Sharing out the kinetic energy in H₈⁷⁺ as a piece of the square lattice

Nuclei 1–8, each of charge 1, are fixed in the xy plane at (0,1), (1,1), (2,0), (2,1), (2,2), (2,3), (3,2) and (4,2), in units of 0.6. An electron in ℝ³, at distances r₁, …, r₈ from them, has H = −½Δ − 1/r₁ − … − 1/r₈ in atomic units. How well do fragments of fewer than 8 nuclei bound its ground energy E from below?

Bounds are rounded outwards (lower ones down, upper ones up). Gaps, and the percentages of them closed, come from the printed bounds.

The point group C₂h makes the sites within {1,8}, {2,7}, {3,6} and {4,5} equivalent. The distances are
site | to 1 | to 2 | to 3 | to 4 | to 5 | to 6 | to 7 | to 8
1 | 0 | 0.6 | 1.34 | 1.2 | 1.34 | 1.70 | 1.90 | 2.47
2 | 0.6 | 0 | 0.849 | 0.6 | 0.849 | 1.34 | 1.34 | 1.90
3 | 1.34 | 0.849 | 0 | 0.6 | 1.2 | 1.8 | 1.34 | 1.70
4 | 1.2 | 0.6 | 0.6 | 0 | 0.6 | 1.2 | 0.849 | 1.34

If H is an average of Hamiltonians with charges on fewer sites, E is at least the average of their ground energies, since H's ground state is a trial state for each of these fragments. If each fragment's weight is shared among its images under C₂h, it's enough to match the total charges 2 on {1,8}, 2 on {2,7}, 2 on {3,6} and 2 on {4,5}. Single atoms do best with charge 8 each and the weights 1/4, 1/4, 1/4 and 1/4, which gives E ≥ −32. For more sites, a search with linear programs picks weights, and charges in steps of 0.5. Beyond pairs it skips some sets of sites, favouring the most spread out. Pairs are certified in spheroidal coordinates, larger fragments by Birman–Schwinger.

With nearest-neighbour pairs:
−½Δ − 4/r₁ − 4/r₂ (sites 0.6 apart) ≥ −16.22, weight 1/2
−½Δ − 4/r₃ − 4/r₄ (sites 0.6 apart) ≥ −16.22, weight 1/2
The charges add up: (1/2)(4) = 2 on {1,8}; (1/2)(4) = 2 on {2,7}; (1/2)(4) = 2 on {3,6}; (1/2)(4) = 2 on {4,5}. So E ≥ −(1/2)(16.22) − (1/2)(16.22) ≥ −16.22.

With all pairs:
−½Δ − 4/r₁ − 4/r₇ (sites 1.90 apart) ≥ −10.17, weight 1/2
−½Δ − 4/r₃ − 4/r₅ (sites 1.2 apart) ≥ −11.79, weight 1/2
The charges add up: (1/2)(4) = 2 on {1,8}; (1/2)(4) = 2 on {2,7}; (1/2)(4) = 2 on {3,6}; (1/2)(4) = 2 on {4,5}. So E ≥ −(1/2)(10.17) − (1/2)(11.79) ≥ −10.98.

With triples:
−½Δ − 2.5/r₁ − 2.5/r₄ − 2.5/r₆ (sites 1.2, 1.70, 1.2 apart) ≥ −7.79, weight 34/165
−½Δ − 3/r₁ − 3/r₄ − 3/r₆ ≥ −10.01, weight 1/3
−½Δ − 2.5/r₁ − 2.5/r₄ − 2.5/r₈ (sites 1.2, 2.47, 1.34 apart) ≥ −7.29, weight 16/165
−½Δ − 2.5/r₂ − 2/r₃ − 3/r₇ (sites 0.849, 1.34, 1.34 apart) ≥ −8.50, weight 8/33
−½Δ − 2.5/r₂ − 2/r₄ − 3/r₇ (sites 0.6, 1.34, 0.849 apart) ≥ −9.86, weight 4/33
The charges add up: (34/165)(2.5) + (1/3)(3) + (16/165)(5) = 2 on {1,8}; (8/33)(5.5) + (4/33)(5.5) = 2 on {2,7}; (34/165)(2.5) + (1/3)(3) + (8/33)(2) = 2 on {3,6}; (34/165)(2.5) + (1/3)(3) + (16/165)(2.5) + (4/33)(2) = 2 on {4,5}. So E ≥ −(34/165)(7.79) − (1/3)(10.01) − (16/165)(7.29) − (8/33)(8.50) − (4/33)(9.86) ≥ −8.91.

With quadruples:
−½Δ − 1.5/r₁ − 1.5/r₄ − 1.5/r₅ − 1.5/r₈ (sites 1.2, 1.34, 2.47, 0.6, 1.34, 1.2 apart) ≥ −5.82, weight 2/5
−½Δ − 2/r₁ − 2/r₄ − 2/r₅ − 2/r₈ ≥ −8.70, weight 1/5
−½Δ − 2.5/r₂ − 2.5/r₃ − 2.5/r₆ − 2.5/r₇ (sites 0.849, 1.34, 1.34, 1.8, 1.34, 0.849 apart) ≥ −10.86, weight 2/5
The charges add up: (2/5)(3) + (1/5)(4) = 2 on {1,8}; (2/5)(5) = 2 on {2,7}; (2/5)(5) = 2 on {3,6}; (2/5)(3) + (1/5)(4) = 2 on {4,5}. So E ≥ −(2/5)(5.82) − (1/5)(8.70) − (2/5)(10.86) ≥ −8.42.

All 8 nuclei together, with 11 Sturmian shells each, give −8.0588 ≤ E ≤ −8.0533 in 2.2 s. Gaps are measured from −8.0533.
fragments | site sets tried | lower | gap/(−E) | previous gap closed | added time
atoms | 4 | −32 | 297% | – | –
nearest-neighbour pairs | 4 | −16.22 | 101% | 66% | 80 ms
all pairs | 16 | −10.98 | 36% | 64% | 0.5 s
triples | 16 | −8.91 | 11% | 71% | 29 s
quadruples | 13 | −8.42 | 4.6% | 57% | 33 s

By weight, the chosen pairs are 1.55 apart, against 1.19 over all 28 pairs. Searching again without one pair and its equivalents takes −10.98 to −11.05 for {1,7} and −11.05 for {3,5}. The pair bound lets each fragment choose its own state, with these uncertified moments:
state | ⟨−½Δ⟩ | ⟨1/r⟩ at 1,8 | ⟨1/r⟩ at 2,7 | ⟨1/r⟩ at 3,6 | ⟨1/r⟩ at 4,5
{1,7}, charges 4, 4 | 7.72 | 2.24 | 2.24 | – | –
{3,5}, charges 4, 4 | 7.03 | – | – | 2.35 | 2.35
all 8 | 2.3 | 0.841 | 1.41 | 1.12 | 1.83
On average they pay 7.38 of kinetic energy for 18.4 of attraction, where the real state pays 2.3 for 10.4.

The nuclei repel by at least 28.12, so the −16.22 from nearest-neighbour pairs, unlike the atoms' bound, puts this geometry above −0.5, the energy of hydrogen and 7 distant bare nuclei.